Error bounds on the π population of C5 in 1,4-azaborine

1,4-Azaborine, C₄H₆BN, is the planar ring NH–CH–CH–BH–CH–CH, numbered 1 to 6 in that order. The ring atoms lie on a circle in the yz plane, with z pointing from its centre to N1 and numbers increasing from +z towards +y, and outside bonds are radial. Its bonds, and their symmetric copies, are N1–C2 = 1.36, C2–C3 = 1.37, C3–B4 = 1.53, N–H = 1.01, C–H = 1.09 and B–H = 1.19 Å. Ĥ is the Coulomb Hamiltonian of 6 π electrons (36 more are frozen) in 6 orbitals: π₁² π₂² π₃² of Hartree–Fock (RHF) in cc-pVDZ, and the 3 virtual π combinations closest to the STO-3G space. Its rounded integrals define a finite-basis problem, not the continuum one. Energies are in mEh, with totals counted from E(RHF) = −234.116 Eh. The Fock levels are π₁ −572 (58% on N1), π₂ −350 (28% each on C2 and C6), π₃ −321 (27% each on C3 and C5), π₄ 222 (44% on B4), π₅ 265 (28% each on C3 and C5) and π₆ 465 (37% on B4). Percentages are uncertified weights of orbitals on atoms and, below, of vectors in excitations i → a of the RHF determinant (only the largest are listed).

ψ is the lowest of 95 ¹A₁ states (in C₂v), and A is the π population of C5, the number of electrons in its atomic orbital, averaged over its C₂v images. Operators are projected on these states. Atomic orbitals are the valence STO-3G functions, projected on the active orbitals and Löwdin-orthogonalized. Enclose ⟨A⟩ in ψ from the means E, a and standard deviations σ, Δ of Ĥ, A in trial states φ: configuration interaction truncated by excitation rank. A sharp floor under the second level may be used. Bounds are rounded outwards. Widths are taken from the printed bounds; other table entries, intermediate steps and diagnostics use unrounded values.

As an exception, ratios quoted in the text come from the printed numbers. Bounds on sin θ and the margin after ± are rounded up, and the worst-case cos θ down.

The one-electron matrix of A has the rounded eigenvalues 0 (×4), 0.5 (×2). Filling the unrounded ones from either end with 3 pairs gives A₋ = 0 ≤ A ≤ A₊ = 2. Shell by shell, RHF gives 2×0.0354 (π₁) + 2×0.2209 (π₂) + 2×0.2676 (π₃) ≈ 1.048. The determinant's Δ² = 2×0.248² (π₂ → π₅) + 2×0.228² (π₃ → π₆) + 2×0.0830² (π₁ → π₆) + … ≈ 0.493², and its σ² = 203² is 15% π₂² → π₅², 14% π₂ π₃ → π₄ π₅ and 13% π₂ π₃ → π₅ π₆. The second ¹A₁ level (73% π₃ → π₄), rounded down, is β = 240. A verified Cholesky factorization of Ĥ − β plus a rank-one term proves that only ψ lies below it (this step needs the whole matrix, and is not timed below).

Write ψ = φ cos θ + χ sin θ, with χ ⊥ φ. Any admixture of levels above β adds to the spread of φ's energy, so (Temple, Eckart) tan θ ≤ σ/(β − E), which for CISD is 49.93/(240 + 47.3): at worst, sin θ = 0.1713 and cos θ = 0.9852. If B ⪰ 0 has mean b in φ, Cauchy–Schwarz gives ⟨B⟩ ≥ ⟨ψ|B|φ⟩²/b ≥ (b cos θ − Δ sin θ)²/b for a positive bracket (Weinhold). Here a = 1.032 and Δ = 0.4327. For B = A the bracket is 1.032×0.9852 − 0.4327×0.1713 = 0.943, so ⟨A⟩ ≥ 0.943²/1.032 ≈ 0.86. For B = 2 − A the bracket is 0.968×0.9852 − 0.4327×0.1713 = 0.880, so ⟨A⟩ ≤ 2 − 0.880²/0.968 < 1.21. Without Δ, the bound a ± (A₊ − A₋) sin θ = 1.032 ± 0.343 is 2.0 times as wide.

The same steps for each trial state, with the milliseconds taken to find it, give:
φ | dimension | ms | E | σ | a | Δ | sin θ ≤ | lower | upper
RHF | 1 | <0.1 | 0.0 | 203 | 1.048 | 0.493 | 0.647 | 0.22 | 1.83
CISD | 31 | 0.2 | −47.3 | 49.9 | 1.032 | 0.433 | 0.172 | 0.86 | 1.21
CISDT | 64 | 0.3 | −47.7 | 43.2 | 1.031 | 0.432 | 0.149 | 0.88 | 1.18
CISDTQ | 89 | 0.5 | −48.8 | 3.50 | 1.030 | 0.429 | 0.0122 | 1.019 | 1.041
CISDTQ5 | 94 | 0.5 | −48.8 | 2.42 | 1.030 | 0.429 | 0.00839 | 1.022 | 1.038

The RHF value, 1.0478, is first excluded by CISDTQ, and CISDTQ5 proves that correlation in this space lowers ⟨A⟩ by 0.009 to 0.026. The width at CISDTQ5 is 91% of 0.0176, the distance from RHF's 1.0478 to the uncertified true 1.0302.

Diagonalization (uncertified) gives E₀ = −48.78 and ⟨A⟩ = 1.0302, and locates the slack. For some of the trial states, the table compares the bound on sin θ that an exact E₀ would allow with the true value, and then shows what the error χ is made of and how much it changes ⟨A⟩:
φ | E − E₀ | Eckart's √((E − E₀)/(β − E₀)) | true sin θ | χ | unsigned cosine of χ and (A − a)φ | linear term, sin 2θ ⟨χ, Aφ⟩ | ⟨A⟩ − a
CISD | 1.5 | 0.073 | 0.032 | 63% quadruples | 0.048 | −0.0013 | −0.0015
CISDT | 1.1 | 0.062 | 0.026 | 94% quadruples | 0.037 | −0.00083 | −0.00094
CISDTQ | 0.0047 | 0.0041 | 0.0014 | 64% 5-fold excitations | 0.015 | −1.8×10⁻⁵ | −1.8×10⁻⁵
CISDTQ5 | 0.0019 | 0.0026 | 0.00081 | 98% 6-fold excitations | 0.0016 | 1.1×10⁻⁶ | 1.0×10⁻⁶

At CISDT, the bound on sin θ is 5.7 times the truth: it allows for an error only 289 above E₀, while the root-mean-square excitation is 1640. For CISDT, (A − a)φ is 95% singles and χ mainly quadruples, and taking the two as parallel overstates the linear term 27-fold.

With CISDTQ5's sin θ ≤ 0.00839, the same quantity at some other places (* averaged over equivalent places) is bounded too:
place | range | RHF | a | Δ | lower | upper
N1 | [0, 2] | 1.624 | 1.600 | 0.530 | 1.590 | 1.609
C2* | [0, 2] | 0.95 | 0.974 | 0.429 | 0.966 | 0.982
B4 | [0, 2] | 0.381 | 0.392 | 0.534 | 0.383 | 0.401

This proves the order B4 < C2 < C5 < N1.